7 repelling beads joined by 11 springs

Classical beads a to g move in a plane. Each of the springs ab, ae, ag, bc, bf, cd, cf, de, dg, ef, fg has the energy r²/2, and each of the 21 pairs of beads adds −ln r, r being their distance. Springs can cross. Enclose the lowest energy E₀.

Bounds are rounded outwards (lower ones down, upper ones up), the best c down, and energies in other dimensions up. Unless stated otherwise, gaps come from the printed bounds, and shares of the gap are rounded so that they add up.

For any w > 0, −ln r ≥ m(w) − wr²/2 with m = (1 + ln w)/2, and equality at w = 1/r². Giving each pair a weight w leaves Σ m(w) plus a quadratic form in the positions, with the matrix Ω = L − L(w), where L is the springs' graph Laplacian and L(w) that of the weights. So Ω ⪰ 0 proves E₀ ≥ Σ m(w).

Equal weights. The degrees are 3, 3, 3, 3, 3, 4, 3, and det(λ − L) = λ(λ − 3)(λ² − 7λ + 11)(λ³ − 12λ² + 44λ − 49). Its lowest nonzero root, 2.13919, must cover the eigenvalue 7w of L(w), so w = 0.3055 (rounded down) and E₀ ≥ −1.96.

Paths. There are 11, 10 pairs at graph distances D = 1, 2. Try w = c/D². By Cauchy–Schwarz a pair's r² is at most D times the sum of r² along a shortest path, so it loads each spring there by c/D, shared equally among such paths. The loads, divided by c, are
ab cd: 1 + (7/3)/2 = 2.1667
bc ef fg: 1 + 2/2 = 2
ae ag de dg: 1 + (5/3)/2 = 1.8333
bf cf: 1 + (4/3)/2 = 1.6667
Loads up to 1 keep Ω ⪰ 0, so c ≈ 0.4615. The unrounded c gives m ≈ 0.1134, −0.5797 and E₀ ≥ −4.55. Testing Ω directly allows c = 0.6377, for −1.16.

Free weights. E is convex in the Gram matrix of the beads, so its minimum in 6 dimensions is easy to find, and its unrounded distances give the best w, here rounded down.
pairs | D | r | w | m | r in 2D
ab cd | 1 | 1.596 | 0.392 | 0.0318 | 1.60
ae ag de dg | 1 | 1.374 | 0.529 | 0.1816 | 0.97–1.73
bc | 1 | 1.423 | 0.494 | 0.1474 | 1.45
bf cf | 1 | 1.129 | 0.784 | 0.3783 | 1.11
ef fg | 1 | 1.374 | 0.529 | 0.1816 | 1.30
ac bd | 2 | 2.385 | 0.175 | −0.3715 | 2.47
ad | 2 | 2.207 | 0.205 | −0.2924 | 2.44
af df | 2 | 1.479 | 0.457 | 0.1085 | 1.40
be bg ce cg | 2 | 2.123 | 0.221 | −0.2548 | 2.10–2.37
eg | 2 | 1.438 | 0.483 | 0.1361 | 0.84
Ω has the diagonal 0.713, 0.713, 0.713, 0.713, 0.488, 0.46, 0.488, and exact elimination finds only the positive pivots 0.713, 0.195, 0.02, 0.007, 0.004, 0.003. So E₀ ≥ 0.35. Weights of 14 digits (<0.01 s) give 0.37, and with the best of 150 descents in 2D,
0.37 ≤ E₀ ≤ 1.00.

Relative to the spring energy, which the virial theorem fixes at 10.5, the gap is 28% with equal weights, 53% with paths, 21% with the best c and 6.0% with free weights. The relaxed optimum spans 4 dimensions (numerically), with Σx² = 4.10, 3.45, 1.03, 0.233 along its principal axes. The trial has Σx² = 4.73, 4.39. Of the gap, from unrounded values, 6.1% is the quadratic form Ω, and the tangents lose 93.9%, led by the rows of ae (52.1%), eg (33.3%) and be (4.3%). The best energies found in 1D (4.93) and in 3D (0.40) obey the same bound.